The mean square radius and mean inverse radius of an exciton in Haken's polaron potential, for l = 0

One particle moves in the 3D continuum with H = −½∇² + V, where V = −1/r − exp(−r)/(2r) − exp(−2r)/(2r). Its lowest state with angular momentum l = 0 is ψ, with energy E₀. Enclose the mean square radius ⟨r²⟩ and the mean inverse radius ⟨1/r⟩, using trial functions that are exp(−κr) times a polynomial of n terms. Bounds are rounded outwards. Widths are taken from the printed bounds; other table entries, intermediate steps and diagnostics use unrounded values.

The bound τ is rounded up, except where it multiplies another number. The table's energies E are rounded up too.

The exponentials are at most 1, so V ≥ −2/r, and the second l = 0 level is at least that Coulomb problem's, β = −1/2.

Take the radial trial function φ = (1 + r/10)g, with g = exp(−2r). Averages over the density g²r² are [rᵏ exp(−μr)] = 32(k + 2)!/(4 + μ)^(k + 3). Hφ = hg, with h = 9/(10r) − 17/10 − r/5 + (−1/(2r) − 1/20) exp(−r) + (−1/(2r) − 1/20) exp(−2r). The squared norm is 1 + 3/20 + 3/400 = 463/400, while [(1 + r/10)h] ≈ −1.27005 and [h²] ≈ 1.42587. So E ≈ −1.0972, which before rounding leaves the variance σ² ≈ 0.027928. By Temple and Eckart, φ's angle to ψ has tan θ ≤ τ = σ/(β − E) = 0.16712/0.59724 ≈ 0.280.

A small angle alone does not bound an unbounded A. But expanding ⟨ψ|A|φ⟩ about either state shows that their means differ by at most τ(Δ + Δ_ψ), where Δ and Δ_ψ are the standard deviations of A in φ and ψ. For A = r², φ has ⟨A⟩ = 3045/3704 ≈ 0.8221 and ⟨A²⟩ = 12465/7408, so Δ = 1.003. The gap limits ψ's spread: Aψ's excited part has the energy ½⟨A′²⟩, so Δ_ψ² ≤ ⟨A′²⟩/(2(β − E)) = 3.349⟨r²⟩. The unknown X = ⟨r²⟩ then obeys X ≤ 1.103 + 0.5121√X, so X ≤ 1.788. From below, A ≥ 0 is enough (Weinhold): ⟨A⟩ ≥ ⟨ψ|A|φ⟩²/0.8221 ≥ (0.8221 − 0.2798×1.003)²/(0.8221(1 + τ²)) ≈ 0.3305.

For A = 1/r, φ has ⟨A⟩ = 883/463 ≈ 1.907 and ⟨A²⟩ = 3364/463, so Δ = 1.905. For l = 0, the kinetic energy T obeys T/2 − 2/r ≥ −4, so T ≤ 2(H + 4), and Hardy's 1/r² ≤ 8T gives Δ_ψ² ≤ 46.44 − ⟨A⟩² ≤ 6.753², with the lower bound found next. So ⟨A⟩ ≤ 1.907 + 0.2798×(1.905 + 6.753) ≈ 4.330. From below, A ≥ 0 is enough (Weinhold): ⟨A⟩ ≥ ⟨ψ|A|φ⟩²/1.907 ≥ (1.907 − 0.2798×1.905)²/(1.907(1 + τ²)) ≈ 0.9181.

Each row takes the round κ with the least τ, in a range set by a numerical estimate of ⟨r⟩, with round coefficients up to n = 2 and Ritz vectors beyond, all evaluated in exact rationals. The times leave out the search:
n | κ | ms | E | σ | τ | ⟨r²⟩ in φ | in ψ | ⟨1/r⟩ in φ | in ψ
1 | 2 | 0.7 | −1.08444 | 0.218 | 0.373 | 0.7500 | [0.19, 2.09] | 2.000 | [0.69, 5.28]
2 | 2 | 1 | −1.09723 | 0.167 | 0.280 | 0.8221 | [0.33, 1.79] | 1.907 | [0.91, 4.33]
3 | 2 | 3 | −1.10611 | 0.0284 | 0.0469 | 1.006 | [0.88, 1.16] | 1.789 | [1.61, 2.19]
4 | no smaller τ found | – | – | – | – | – | – | – | –
6 | 9/4 | 9 | −1.10612 | 0.00357 | 0.00590 | 1.008 | [0.992, 1.027] | 1.789 | [1.767, 1.839]
8 | 9/4 | 14 | −1.10612 | 0.000395 | 0.000653 | 1.0078 | [1.0060, 1.0099] | 1.7893 | [1.7868, 1.7948]
12 | 5/2 | 32 | −1.10612 | 7.85×10⁻⁶ | 1.30×10⁻⁵ | 1.007763 | [1.007729, 1.007804] | 1.78930 | [1.78924, 1.78941]

The last intervals are 0.0074% and 0.0095% of their middles wide. Finite differences (uncertified) give ⟨r²⟩ = 1.008 and ⟨1/r⟩ = 1.789, and the rest of the spectrum from −0.17, so β keeps 65% of the gap. The worked φ's true tan θ is 0.081, against 0.28. For ⟨r²⟩, the true Δ_ψ is 1.31, against the last row's bound of 1.83.